Gap of a valence-bond solid of spin 3

An infinite chain repeats the sites A, B, of spins 3, 3. H = Σhᵢ has P(5) + 2P(6) on AB and 2P(3) + 3P(4) + P(5) + P(6) on BA, where P(J) projects two neighbours on total spin J. Bound the bulk gap Δ.

All bounds are rounded outwards (lower ones down, upper ones up). The percentage width comes from the printed bounds, as does the factor after “at least”, which is rounded down.

The ground state Ω has n = 2, 4 spin-½ singlets on AB, BA, which caps J at 4, 2, and is unique by the AKLT argument. With x = Sᵢ·Sᵢ₊₁:
AB: J = 0, 1, 2, 3, 4, 5, 6 has x = −12, −11, −9, −6, −2, 3, 9, so h = −(x + 12)(x + 11)(x + 9)(x + 6)(x + 2)(3x − 31)/2494800
BA: J = 0, 1, 2, 3, 4, 5, 6 has x = −12, −11, −9, −6, −2, 3, 9, so h = −(x + 12)(x + 11)(x + 9)(26x³ − 354x² + 1261x − 1794)/1247400

Upper bounds. The single mode ΣuᵢSᵢᶻΩ is orthogonal to Ω. Sᵢᶻ raises a bond's total spin J by at most 1, so the bond costs K|uᵢ − uᵢ₊₁|², with K the product of the top J's probability, the mean squared matrix element and the first penalty. Correlations are ⟨SᵢᶻSⱼᶻ⟩ = (Sᵢ+1)(Sⱼ+1)/3 times −n/(n+2) for each bond between.
bond | J: probability | squared element | K | −n/(n+2)
AB | 0: 3/35, 1: 8/35, 2: 72/245, 3: 9/35, 4: 33/245 | 4 → 5: 10/9 | 22/147 | −1/2
BA | 0: 5/21, 1: 10/21, 2: 2/7 | 2 → 3: 2 | 8/7 | −2/3
For uᵢ = (−1)ⁱ a cell has energy 760/147 and squared norm 112/3, so Δ ≤ 95/686. Optimizing a plane wave that alters Ω's matrix-product tensors on 1, 2 sites (22, 160 parameters, 0.2 s) gives Δ ≤ 0.0852, 0.0577 at a phase per cell of 0. On 1 site, waves with Sᶻ = 0, 1, 2 give 0.0852, 0.0852, 0.313.

On three sites the penalized spins of the two bonds overlap by 6j symbols. The lowest sectors of h₁ + h₂ with several states in which both bonds can be penalized:
sites | total spin | bond spins | overlaps | least nonzero level
ABA | 2 | 5 × 3,4,5 | [[√77/21,1/7,1/42]] | 1764E⁴ − 12348E³ + 29263E² − 27195E + 8514 = 0, E = 0.7023
ABA | 3 | 5,6 × 3,4,5,6 | [[√77/14,17√11/154,3/28,√143/924], [√91/42,3√13/154,√143/924,1/924]] | 0.3153
ABA | 4 | 5,6 × 3,4,5,6 | [[√455/42,13√429/462,23/84,√55/132], [√1001/66,√195/66,√55/132,1/132]] | 0.07000
ABA | 5 | 5,6 × 3,4,5,6 | [[0,2√11/11,1/2,√110/66], [√2002/66,3√10/22,√110/66,1/33]] | 0.6783
ABA | 6 | 5,6 × 3,4,5,6 | [[−√14/6,1/√22,2/3,2√33/33], [√462/33,3√6/11,2√33/33,1/11]] | 2178E⁴ − 21780E³ + 73805E² − 99816E + 45645 = 0, E = 1.004
ABA | 7 | 5,6 × 4,5,6 | [[−2√11/11,1/2,√187/22], [2√17/11,√187/22,5/22]] | 121E³ − 968E² + 2181E − 1370 = 0, E = 1.063
BAB has the same least levels as ABA.
Over all sectors, listed or not, the nonzero levels are at least 0.07 on ABA and BAB. As H² ≥ Σ(hᵢ + hᵢ₊₁)² − Σhᵢ², and h² is at most its largest weight times h, H² ≥ γH holds with γ, set by BA, equal to 0.07 + 0.07 − 3, which is not positive.

Lower bounds. Let εₘ be the least nonzero level of m consecutive terms with open ends. Terms more than 1 apart commute, so their products are ≥ 0, and ‖h‖ ≤ 3. Squaring the block and adding its translates, as Knabe did, then gives Δ ≥ (mεₘ − 3)/(m − 1), which no length below makes positive. More flexibly, a semidefinite program makes Σᵢⱼhᵢhⱼ/(m − |i − j|) − γΣhᵢ/m + Y⊗1 − 1⊗Y ≥ 0 on the block, where Y acts on the excited states of m − 1 terms, within each total spin. Over all translates Y cancels and only distant products are missing, so H² ≥ γH and Δ ≥ γ.
m | largest matrix | εₘ ≥ | its total spin and sites | unknowns in Y | γ | seconds
2 | 7 | 0.0700 | 4, ABA | 6 | fails (≈ −1.4) | 0.07
3 | 33 | 0.0618 | 1, BABA | 182 | fails (≈ −0.14) | 0.5
4 | 189 | 0.0640 | 4, ABABA | 5784 | 0.0364 | 57

What mattered at m = 4. Each version of that inequality is limited by a worst block state (uncertified), whose products at distance 0, 1, … add up to about the best γ, in units of its energy. With Y = 0 it has 19, 31, 31, 19% of its energy on successive terms (averaged over degenerate states), whereas Y forces equal shares, on average over where the block starts.
version | % of its energy in the leading parts of h | products by distance | γ
Y = 0 | AB(5): 55, BA(3): 27, BA(4): 9, AB(6): 7, the rest: 2 | 1.520, −2.092, 0.270, 0.006 | none
no products beyond distance 1 | AB(5): 48, BA(3): 25, AB(6): 13, BA(4): 12, the rest: 2 | 1.619, −2.120 | none
full | AB(5): 62, BA(3): 25, BA(4): 6, AB(6): 6, the rest: 1 | 1.4345, −1.6807, 0.2763, 0.0064 | 0.0364

So 0.0364 ≤ Δ ≤ 0.0577, a width of 37% of the upper bound. The bound from the best explicit u above is too high by a factor of at least 2.4.